A spin-1 Coulomb problem with Rashba coupling, in a Zeeman field

In effective atomic units, H = ½p² + 0.25(S_xp_y − S_yp_x) − 0.1S_z − 1/r, with spin-1 matrices S. Enclose E, the lowest level with J_z = L_z + S_z = −1, in the 2D continuum.

Bounds, including intermediate ones, are rounded outwards (lower ones down, upper ones up), and each ε up to which W ≥ 0 is proved is rounded down. Gaps and percentages come from the printed numbers.

Without the attraction, H₀ has the lowest band ½p² − √((0.25p_y)² + (0.25p_x)² + 0.1²). At its minimum the spin lies along the field, and the energy is E₀ = −0.1.

Absorbing the coupling into a matrix gauge field costs at most (0.0625 + 0.0625)/2, so the diamagnetic inequality gives E ≥ −2 − 0.0625 − 0.1 = −2.1625. Giving 0.445p² to the attraction puts its lowest level in this sector, n = 1/2, at −2/0.89. Then the band of H₀ − 0.445p² starts at −0.25²/0.22 − 0.11·0.1²/0.125 ≥ −0.293. Together, E ≥ −2.541. From above, the trial function e^(−λr) with n, m, spin = 1/2, 0, −1 has ⟨H⟩ = 0.5λ² − 2λ + 0.1, and λ = 2 gives E ≤ −1.9.

To prove E ≥ ε, show that H − ε has no negative eigenvalue. For a share t of the kinetic energy, write H − ε = [t(p² + λ²)/2 − 1/r] + W. The bracket is diagonal in the Sturmians, which are Coulomb functions with the common exponent λ and ⟨1/r⟩ = 1. Its entries are tλn − 1, with n = radial nodes + |m| + ½, so only the first few are negative. If W ≥ 0, then W ≥ WP(PWP)⁻¹PW for any projector P (Aronszajn), and with P on a few Sturmians that leaves a finite matrix. For one function φ, with w = ⟨s, Wφ⟩ on each Sturmian s, the determinant changes sign, so that one negative eigenvalue is lifted, if ⟨φ, Wφ⟩ + Σw²/(tλn − 1) < 0. Sturmians left out of a table have w = 0.

Take t = 0.85, λ = 2 and ε = −1.94. Then the band of H₀ − 0.425p² starts at −0.25²/0.3 − 0.15·0.1²/0.125 ≥ −0.22034. That is at least ε + tλ²/2 = −0.24, so W ≥ 0. For the single Sturmian φ with n, m, spin = 1/2, 0, −1,
  Wφ = [0.15/r − 0.06 + 0.25(S_xp_y − S_yp_x) − 0.1S_z]φ.
The table has each operator's element between s and φ at λ = 1. By scaling, w is their sum with the weights −0.06/2 = −0.03, 0.25 and −0.1/2 = −0.05, plus 0.15 for s = φ.
s (n, m, spin) | overlap | S_xp_y − S_yp_x | S_z | w | tλn − 1 | w²/(tλn − 1)
1/2, 0, −1 | 1/2 | 0 | −1/2 | 0.16000 | −0.15 | −0.17067
3/2, 0, −1 | −1/2 | 0 | 1/2 | −0.010000 | 1.55 | 6.45e-5
3/2, −1, 0 | 0 | −1/2 | 0 | −0.12500 | 1.55 | 0.010081
The last column and ⟨φ, Wφ⟩ = 0.16000 add up to −5.2e-4 < 0. That lifts the bracket's only negative entry, so E ≥ −1.94.

Now P takes all Sturmians with n ≤ N. The upper bound is Rayleigh–Ritz's in the same shells, with its own λ, and both are checked in interval arithmetic.
N | functions | λ | t | lower | upper | gap/binding | seconds, given λ
1/2 | 1 | 2 | 0.85 | −1.9382 | −1.900 | 0.021 | 0.009
3/2 | 3 | 2 | 0.853 | −1.932693 | −1.93219 | 2.7e-4 | 0.01
5/2 | 6 | 2 | 0.85 | −1.9326701 | −1.9326685 | 8.7e-7 | 0.009
The binding energy obeys 1.8326685 ≤ E₀ − E ≤ 1.8326701, and relative gaps use its lower end. The earlier lower bounds fall short of the best upper one by 13% (diamagnetic inequality), 33% (shared kinetic energy) and 0.40% (one-function projection).

Perturbation theory from −2 adds 0.1 at first order, and −0.03125 (|m| = 1) at second order. Its total, −1.93125, is above the best upper bound by 0.077% of the binding energy.

At N = 3/2 and λ = 2, a small t leaves more Sturmians with tλn < 1, and a large t makes W ≥ 0 fail sooner:
t | 1/(tλ) | W ≥ 0 is proved up to ε = | lower
0.09 | 5.56 | −0.280 | none found
0.2 | 2.50 | −0.500 | none found
0.5 | 1.00 | −1.103 | −1.93337
0.853 | 0.586 | −1.931 | −1.932693
0.92 | 0.543 | −2.238 | −2.238

The best Ritz function's moments (uncertified), with the first trial's in brackets, are ⟨1/r⟩ ≈ 4.00 (4.00), ⟨r⟩ ≈ 0.501 (0.500), ⟨S_xp_y − S_yp_x⟩ ≈ −0.263 (0) and ⟨S_z⟩ ≈ −0.987 (−1.00). The weights of abs(m) = 0 and 1 are 0.9872 and 0.0127, with the rest at higher abs(m).

Other levels, bounded the same way:
sector | level | lower | upper | level − E ≥ | ≤
J_z = 1 | 1 | −2.1303 | −2.1302 | −0.1977 | −0.1975
J_z = 0 | 1 | −2.0619 | −2.0618 | −0.1293 | −0.1291
J_z = 2 | 1 | −0.3642 | −0.3641 | 1.5684 | 1.5686

The sector's lowest level of H + gS_z is concave in g, and its slope is the mean ⟨S_z⟩. So the chords between lower bounds at ±g and E ≤ −1.9326685 enclose that mean.
g | lower at g | lower at −g | mean ≥ | ≤
0.03 | −1.9622860 | −1.9030653 | −0.98725 | −0.98677
0.003 | −1.9356312 | −1.9297091 | −0.9876 | −0.9864
0.0003 | −1.9329662 | −1.9323740 | −0.993 | −0.981